Inner projections for two anyons with statistics parameter 1/2 in a trap, with inverse-quartic repulsion

Two anyons in a plane gain the phase exp(iπα), α = 1/2, on exchange, and their wavefunction vanishes at contact. They have H = ½(p₁² + p₂² + r₁² + r₂²) + V in oscillator units, with V = 50/r⁴ at distance r. E is the lowest level with relative angular momentum −2 + α and an unexcited centre of mass.

Bounds are rounded outwards (lower ones down, upper ones up). Gaps come from the printed numbers.

Write the state as f(r) times the free r^(3/2) exp(−r²/4). On f, H = 7/2 + K + V, and means ⟨…⟩ have the weight r⁴ exp(−r²/2). Here Krᵏ = k rᵏ − k(k + 3) rᵏ⁻², so Kr = −4/r + r and Kr² = −10 + 2r². Its levels are 0, 2, 4, … ⟨Krᵏ⟩ = 0 and ⟨r⟩ = μ = (8/3)√(2/π) ≈ 2.127692 give ⟨r⁻¹⟩ = (1/4)μ, ⟨r²⟩ = 5, ⟨r³⟩ = 6μ, ⟨r⁴⟩ = 35, ⟨r⁵⟩ = 48μ, ⟨r⁶⟩ = 315, ⟨r⁷⟩ = 480μ and ⟨r⁸⟩ = 3465.

Schwarz's inequality gives V ≥ |g⟩⟨g|/⟨g²/V⟩ for any g. Choosing g = (K − ε)f makes this weaker repulsion solvable: it lifts as many of K's levels above ε as the quadratic form G = ⟨fg⟩ + ⟨g²/V⟩ has negative directions. Try f = 1, with Kf = 0 and 1/V = r⁴/50:
⟨r⁴f²⟩ = ⟨r⁴⟩ = 35.
So G = (7/10)ε² − ε, negative from 0 to 1.429. Hence E − 7/2 ≥ 1.428.

At ε = 1.748, one level must be lifted:
f = 1 + 5.2r − 5.9r²
g = −20.8/r + 57.252 − 3.8896r − 1.4868r²
⟨fg⟩ ≈ ⟨−20.8/r − 50.908 + 416.5408r − 359.4995r² + 15.21728r³ + 8.77212r⁴⟩ ≈ −471.909
⟨g²/V⟩ ≈ ⟨8.6528r² − 47.63366r³ + 68.79198r⁴ − 7.670478r⁵ − 3.102311r⁶ + 0.2313223r⁷ + 0.04421148r⁸⟩ ≈ 471.717.
G ≈ −0.192 < 0, so E − 7/2 ≥ 1.748. Bazley's projection on 1, 2, 4, 8 and 16 of K's eigenfunctions gives 1.428, 1.741, 1.745, 1.7576 and 1.759624.

Building f from the first n of 1, r, r², …, with Rayleigh–Ritz in the same, encloses E − 7/2. Gaps are relative to V's shift of this level, about 1.76.
n | lower | upper | gap | time
2 | 1.58 | 2.73 | 65% | 8 ms
3 | 1.748 | 1.775 | 1.5% | 10 ms
4 | 1.758 | 1.771 | 0.74% | 10 ms
6 | 1.7589 | 1.7600 | 0.063% | 20 ms
8 | 1.75959 | 1.75984 | 0.014% | 30 ms
12 | 1.759637 | 1.759651 | 0.00080% | 60 ms
16 | 1.75964283 | 1.75964348 | 3.7×10⁻⁵% | 0.097 s
24 | 1.759643247 | 1.759643260 | 7.4×10⁻⁷% | 0.24 s
So 5.259643247 ≤ E ≤ 5.259643260.